The spinless Salpeter equation for two massless quarks in a string-breaking potential

In the continuum in three dimensions (ħ = c = 1, r in GeV⁻¹), H = 2|p| + V(r), with V = −0.5/r + 2(1 − e^(−0.1r)). Bound the lowest level E for ℓ = 0, 1 and 2. Gaps are relative to the binding energy below 2.

Bounds are rounded outwards (lower ones down, upper ones up). Gaps and other percentages come from the printed numbers.

Two local substitutes for the root give lower bounds. One is Herbst's inequality, which in the sector ℓ is |p| ≥ C/r with C = 2Γ(ℓ/2 + 1)²/Γ(ℓ/2 + ½)². The other uses that the square root is operator monotone: for any φ(r), p² ≥ M = φ′ + (2ℓ + 2)φ/r − φ², so H ≥ V + 2√M if M ≥ 0. From above, the root lies below each tangent (p² + μ²)/(2μ), which gives a Schrödinger operator, and Ritz's method can take it exactly in momentum space. All bounds are proved in interval arithmetic. Brackets show the gap to the best bound on the other side.

For ℓ = 0, where the binding energy is about 0.927 (uncertified):
- With C = 2/π, V + 2C/r ≥ 0.7464, with its minimum at r ≈ 2.2, so E ≥ 0.746 (35%).
- φ = 0.5/r gives M = 0.25/r² and E ≥ 0.606 (50%), tightest at r ≈ 1.7.
- φ = 0.1/r + 0.8r/(4 + r²) gives M = 0.09/r² + 2.24/(4 + r²) − 2.24r²/(4 + r²)² and E ≥ 0.851 (24%), tightest at r ≈ 3.2.
- φ = 0.2/r + 0.79r/(4 + r²) − 0.21r e^(−r) gives M = 0.16/r² + 2.054/(4 + r²) − 0.546e^(−r) + 0.21r e^(−r) − 2.2041r²/(4 + r²)² + 0.3318r²e^(−r)/(4 + r²) − 0.0441r²e^(−2r) and E ≥ 0.891 (20%), tightest at r ≈ 0.67 and 3.1.
- The best φ solves a Klein–Gordon problem: a validated node count shows p² ≥ max(0.946 − V, 0)²/4, so E ≥ 0.946 (14%).
- The tangent μ = 0.34 adds 0.34 to the level of p²/0.34 + V, at most 0.8196, so E ≤ 1.160 (23%).
- The radial function e^(−0.39r) has ⟨V⟩ = 438989/1064800 ≈ 0.4123 and ⟨p²⟩ = 0.1521, so Jensen's inequality would put its kinetic term below 0.7800. Its momentum density, ∝ p²/(p² + 0.1521)⁴, gives about 0.6621, so E ≤ 1.075 (14%).
- Polynomials of 4, 6 and 8 terms times e^(−0.6r) give E ≤ 1.07473, 1.07365 and 1.07342 (1.5 s).
So 0.946 ≤ E ≤ 1.07342, a gap of 14%. The last Ritz step gained 0.18% of that.

For ℓ = 1, where the binding energy is about 0.487 (uncertified):
- With C = π/2, V + 2C/r ≥ 1.3116, with its minimum at r ≈ 4.6, so E ≥ 1.311 (42%).
- φ = 1.5/r gives M = 2.25/r² and E ≥ 1.280 (48%), tightest at r ≈ 4.4.
- φ = 0.09/r + 2.9r/(25 + r²) gives M = 0.2619/r² + 13.978/(25 + r²) − 14.21r²/(25 + r²)² and E ≥ 1.448 (13%), tightest at r ≈ 6.1.
- The best φ gives E ≥ 1.485 (5.8%).
- The tangent μ = 0.36 adds 0.36 to the level of p²/0.36 + V, at most 1.2094, so E ≤ 1.570 (17%).
- The radial function r e^(−0.4r) has ⟨V⟩ = 466571/590490 ≈ 0.7901 and ⟨p²⟩ = 0.16, so Jensen's inequality would put its kinetic term below 0.8000. Its momentum density, ∝ p⁴/(p² + 0.16)⁶, gives about 0.7243, so E ≤ 1.515 (6.2%).
- Polynomials of 4, 6 and 8 terms times r e^(−0.4r) give E ≤ 1.51351, 1.51346 and 1.51345 (1.5 s).
So 1.485 ≤ E ≤ 1.51345, a gap of 5.8%. The last Ritz step gained under 0.1% of that.

For ℓ = 2, where the binding energy is about 0.200 (uncertified):
- With C = 8/π, V + 2C/r ≥ 1.662, with its minimum at r ≈ 6.7, so E ≥ 1.662 (69%).
- φ = 2.5/r gives M = 6.25/r² and E ≥ 1.648 (76%), tightest at r ≈ 6.6.
- φ = 0.6/r + 0.077r e^(−0.1r) gives M = 2.64/r² + 0.4466e^(−0.1r) − 0.0077r e^(−0.1r) − 0.005929r²e^(−0.2r) and E ≥ 1.775 (13%), tightest at r ≈ 6.0.
- φ = 0.75/r + 0.07466r e^(−0.1r) − 0.54e^(−0.5r) gives M = 3.1875/r² + 0.41063e^(−0.1r) − 0.007466r e^(−0.1r) − 0.0055741156r²e^(−0.2r) − 2.43e^(−0.5r)/r + 0.27e^(−0.5r) + 0.0806328r e^(−0.6r) − 0.2916e^(−r) and E ≥ 1.787 (6.7%), tightest at r ≈ 8.4.
- The best φ gives E ≥ 1.789 (5.7%).
- The tangent μ = 0.38 adds 0.38 to the level of p²/0.38 + V, at most 1.4647, so E ≤ 1.845 (28%).
- The radial function r² e^(−0.4r) has ⟨V⟩ ≈ 1.0564 and ⟨p²⟩ = 0.16, so Jensen's inequality would put its kinetic term below 0.8000. Its momentum density, ∝ p⁶/(p² + 0.16)⁸, gives about 0.7450, so E ≤ 1.802 (6.5%).
- Polynomials of 4, 6 and 8 terms times r² e^(−0.4r) give E ≤ 1.80057, 1.80049 and 1.80049 (1.5 s).
So 1.789 ≤ E ≤ 1.80049, a gap of 5.7%. The last Ritz step gained under 0.1% of that.

The step from ℓ = 0 to ℓ = 1 is therefore between 0.41 and 0.57 GeV.